The Ising ferromagnet in a field on a two-dimensional net with coordination 4 and 5, from its Lee–Yang zeros

The infinite net has sites A, B, C and D in each cell (r₁,r₂). The bonds are A–B, A–B(1,0), A–C, A–D, A–D(0,−1), B–C(−1,0), B–D, C–D, C–D(1,0) and their translates, where a bare letter means cell 0. Relative to all spins up, each bond of unlike spins has weight u = e^(−2βJ) = 1/2, and each down spin z = e^(−2βh) = 1/2. Bound p = lim (ln Z)/N per site.

Bounds are rounded outwards (lower ones down, upper ones up), and the table's gaps come from the printed numbers.

By Lee and Yang all zeros lie at z = e^(iθ), so p is the mean of g(x) = ½ ln(1/4 + (1/2)x) over x = 2 − 2cos θ in [0, 4], and g's derivatives alternate in sign. The cluster expansion p = Σ bₖzᵏ gives cₖ = ⟨cos kθ⟩ = −k bₖ, and then ⟨x⟩ = 2 − 2c₁, ⟨x²⟩ = 6 − 8c₁ + 2c₂, and so on.

A cell has two sites of coordination 4 and two sites of coordination 5, nine bonds, four triangles and four four-rings. Expanding the density of down spins on Weitz's tree of self-avoiding walks gives, per cell of four sites:
4b₁ = 2u⁴ + 2u⁵, so c₁ = −3/64
4b₂ = u⁶ + 6u⁷ − 6u⁹ − 3u¹⁰, so c₂ = −49/2048
4b₃ = 2u⁷ + 2u⁸ + 6u⁹ + 10u¹⁰ − 22u¹¹ − (100/3)u¹² + 8u¹³ + 22u¹⁴ + (20/3)u¹⁵, so c₃ ≈ −0.02142
4b₄ = 4u⁸ + 2u⁹ + 6u¹⁰ + 4u¹¹ + (17/2)u¹² − 24u¹³ − 142u¹⁴ − 44u¹⁵ + 212u¹⁶ + 146u¹⁷ − 72u¹⁸ − 84u¹⁹ − (35/2)u²⁰, so c₄ ≈ −0.02038
4b₅ = 2u⁸ + 2u⁹ + 4u¹⁰ + 14u¹¹ − 6u¹³ − 26u¹⁴ − 58u¹⁵ − 266u¹⁶ − 388u¹⁷ + 698u¹⁸ + 1440u¹⁹ − (1108/5)u²⁰ − 1522u²¹ − 516u²² + 468u²³ + 326u²⁴ + (252/5)u²⁵, so c₅ ≈ −0.01972
4b₆ = u⁸ + 2u⁹ + u¹⁰ + 12u¹¹ + 4u¹² + 26u¹³ + 10u¹⁴ − 128u¹⁵ − 141u¹⁶ − 226u¹⁷ − (1040/3)u¹⁸ − 684u¹⁹ + 977u²⁰ + 6234u²¹ + 3039u²² − 10462u²³ − 9960u²⁴ + 5302u²⁵ + 9226u²⁶ + 1200u²⁷ − 2657u²⁸ − 1276u²⁹ − 154u³⁰, so c₆ ≈ −0.01812
The next cₖ are about −0.0159, −0.0146, −0.0139, −0.0130.

For k = 0, 1, …, the moments mₖ = ⟨xᵏ⟩ begin 1, 67/32, 6479/1024, 173359/8192, then about 74.2122, 267.505. The means of (4 − x)xᵏ begin 61/32, 2097/1024, 33969/8192, then about 10.4358, 29.3434. These means, and the rules and series below, use the unrounded cₖ.

A Gauss, Radau or Lobatto rule replaces the spectrum by a few weighted nodes with the same moments up to order K, fixing none, one or both ends of x's range as nodes. The others are the roots of a polynomial that is orthogonal under the weight which vanishes at those ends. The rule integrates a Hermite interpolant of g, whose remainder has one sign, so rules with a node at 0 give lower bounds and the others upper bounds.
K = 1: Lobatto gives (61/128) g(0) + (67/128) g(4) ≈ −0.3303 + 0.2122, so p ≥ −0.119.
   Gauss gives g(67/32), so p ≤ 0.130.
K = 2: Radau gives 0.3071 g(0) + 0.6929 g(3.022) ≈ −0.213 + 0.196, so p ≥ −0.017.
   Radau gives 0.6515 g(1.074) + 0.3485 g(4) ≈ −0.0780 + 0.1413, so p ≤ 0.064.
K = 3: Lobatto gives 0.2237 g(0) + 0.51204 g(2.025) + 0.26423 g(4) ≈ −0.1551 + 0.0597 + 0.1071, so p ≥ 0.011.
   Gauss, from the roots of 2037760x² − 8298976x + 4482771, gives 0.4794 g(0.6411) + 0.52059 g(3.4315) ≈ −0.1345 + 0.1759, so p ≤ 0.042.
K = 4: Radau, from the roots of x² − 5.026x + 5.081, gives 0.1742 g(0) + 0.4046 g(1.402) + 0.4212 g(3.624) ≈ −0.121 − 0.010 + 0.152, so p ≥ 0.021.
   Radau, from the roots of x² − 3.0726x + 1.1255, gives 0.3775 g(0.4251) + 0.4117 g(2.647) + 0.2108 g(4) ≈ −0.1455 + 0.0933 + 0.0855, so p ≤ 0.034.

Gaps are relative to the last row's midpoint, p ≈ 0.0278, and K = 9 is skipped.
K | p ≥ | p ≤ | gap/p
5 | 0.0252 | 0.0302 | 18%
6 | 0.0267 | 0.0289 | 7.9%
7 | 0.02736 | 0.02828 | 3.3%
8 | 0.02762 | 0.02804 | 1.5%
10 | 0.027796 | 0.027880 | 0.30%
These rules and 10 exact moments took 2 s. Up to K = 2 the lower rules don't beat the trivial p ≥ 0. The cluster expansion begins 3/128 + 49/16384 + 117/131072 + 42733/134217728 ≈ 0.02764. Over a range of z, until the bounds grow wide, K = 8 gives:
z | p ≥ | p ≤
1/10 | 0.004814 | 0.004815
1/4 | 0.012602 | 0.012604
1/2 | 0.02762 | 0.02804

The magnetization is M = ⟨(3/4)/(1/4 + (1/2)x)⟩. That function's derivatives have the opposite signs, so the K = 10 rules swap sides and give 0.9301 ≤ M ≤ 0.9320. Using only |cₖ| ≤ 1 beyond order 10 would leave a gap of 0.00016 in p, 1.9 times the one in the row K = 10.